One electron on the bare nuclei of C₃H₈OSi (SMILES CO/C=C/[SiH3])

The 13 nuclei of C₃H₈OSi are fixed by this idealized Z-matrix, in bohr and degrees:
C1
O2 C1 2.7
C3 O2 2.6 C1 117
C4 C3 2.55 O2 129 C1 0
Si5 C4 3.45 C3 125 O2 180
H6 C1 2.05 O2 108 C3 180
H7 C1 2.05 O2 111 C3 60
H8 C1 2.05 O2 111 C3 −60
H9 C3 2.05 O2 108 C1 180
H10 C4 2.05 C3 122 O2 0
H11 Si5 2.8 C4 111 C3 0
H12 Si5 2.8 C4 110 C3 120
H13 Si5 2.8 C4 110 C3 −120
One nonrelativistic electron in ℝ³ has H = −½Δ − Σ Zᵢ/rᵢ in atomic units. We enclose the deepest levels of this ion, C₃H₈OSi⁴⁷⁺.

Bounds are rounded outwards (lower ones down, upper ones up). Percentages come from the printed numbers.

Near a nucleus Z, the other 12 attract by Φ + U₁ + U₂ + …, where the multipole Uₗ has the angular mean square (Mₗrˡ)²/(2l+1), so M₁ is the field. Its 1s level should be near e = −Z²/2 − Φ. Distances are shown rounded, but all sums use them unrounded.
O2: Φ = 6/2.7 + 6/2.6 + 6/4.65 + 14/7.84 + 1/3.86 + 2×1/3.93 + 1/3.78 + 1/5.28 + 1/8.52 + 2×1/9.47 ≈ 9.156, so e ≈ −41.156. The fields, 0.89 from C3, 0.82 from C1, 0.28 from C4, 0.23 from Si5 and 8 more, combine to M₁ = 1.47; M₂ = 0.482 and M₃ = 0.218.
Si5: Φ = 6/8.90 + 8/7.84 + 6/5.34 + 6/3.45 + 1/10.9 + 2×1/8.69 + 1/5.75 + 1/4.65 + 3×1/2.8 ≈ 6.340, so e ≈ −104.340. The fields, 0.50 from C4, 0.21 from C3, 0.13 from O2, 0.13 from H11 and 8 more, combine to M₁ = 0.871; M₂ = 0.171 and M₃ = 0.078.

Cutting space into disjoint balls and their exterior, with Neumann conditions, lowers every level. For a nucleus alone in a ball of radius d, the slopes of hydrogen's regular s and p solutions at Zd give floors, in units of Z²: Si (d = 1) has its first two levels above −0.501×196 and −0.127×196; O (d = 0.7) has its first two levels above −0.503×64 and −0.181×64; C (d = 0.7) has no level under −0.522×36; H (d = 0.6) has no level under −2.557. In Si5's ball the others attract by at most Σ Z/(distance − 1) ≈ 6/7.90 + 8/6.84 + 6/4.34 + 6/2.45 + 1/9.90 + 2×1/7.69 + 1/4.75 + 1/3.65 + 3×1/1.8, which rounds up to 8.3. The exterior's potential is harmonic, so it is lowest on some ball's surface. For each ball, here are that attraction, the floors under its first two levels, and the floor under the potential on its surface.
ball | others | first | second | surface
C1 | 11.5 | −30.3 | – | −20.1
O2 | 11.5 | −43.7 | −23.1 | −23.0
C3 | 14.3 | −33.1 | – | −22.9
C4 | 14.0 | −32.8 | – | −22.6
Si5 | 8.3 | −106.5 | −33.2 | −22.3
H10 (the worst H) | 13.9 | −16.5 | – | −15.6
So at most 2 levels lie under ρ = −33.2, set by Si5's second level, and the ground energy is at least −106.5, against −1152 for the united atom. The balls tried give no ρ a full hartree above the 1s levels of C, so those aren't enclosed.

With that count, Temple's lower bound lies about σ²/(−33.2 − e) under the energy of a trial function with variance σ². A plain 1s has σ² ≈ M₁²/Z² + 9M₂²/2Z⁴ + 45M₃²/Z⁶. The factor 1 + Σ Uₗ(1/(lZ²) + r/((l+1)Z)), over l ≤ L, cancels those multipoles and gains about 9M₁²/4Z⁴ + 15M₂²/2Z⁶ + 525M₃²/8Z⁸.
O2: σ² ≈ 1.47²/64 + 0.482²/910 + 0.218²/5825 ≈ 0.034, and with every remainder bounded it is at most 0.034, costing 0.034/7.96 = 0.0043. Polarizing gains 0.0012 + 6.6×10⁻⁶ + 1.9×10⁻⁷, and leaves σ² ≤ 0.00029, 2.2×10⁻⁵, 1.1×10⁻⁵ for L = 1, 2, 3.
Si5: σ² ≈ 0.871²/196 + 0.171²/8537 + 0.078²/167323 ≈ 0.0039, and with every remainder bounded it is at most 0.0039, costing 0.0039/71.1 = 5.5×10⁻⁵. Polarizing gains 4.4×10⁻⁵ + 2.9×10⁻⁸ + 2.7×10⁻¹⁰, and leaves σ² ≤ 3.8×10⁻⁶, 5.4×10⁻⁸, 1.5×10⁻⁸ for L = 1, 2, 3.

Lehmann's method treats the 2 functions together: if (H−λ)(H−ρ) is negative on the span of m of them, m levels lie between λ and ρ. Terms between sites are bounded by Cauchy–Schwarz. This and Ritz's upper bounds take 0.3 s of interval arithmetic. The table has each level's enclosure without polarization, its widths before rounding as L grows, and the best enclosure.
level | near | L=0 | widths at L=1, 2, 3 | best | width/Φ
1 | Si5 | [−104.339684, −104.339628] | 5×10⁻⁸, 7×10⁻¹⁰, 2×10⁻¹⁰ | [−104.339673455, −104.339673454] | 2×10⁻⁸%
2 | O2 | [−41.1607, −41.1563] | 4×10⁻⁵, 2×10⁻⁶, 1×10⁻⁶ | [−41.157572, −41.157570] | 2×10⁻⁵%

To more digits O2's e is in [−41.1563807, −41.1563806], so level 2 lies between 0.00118 and 0.00120 below it. The balls' −106.5 was 2.1% too low.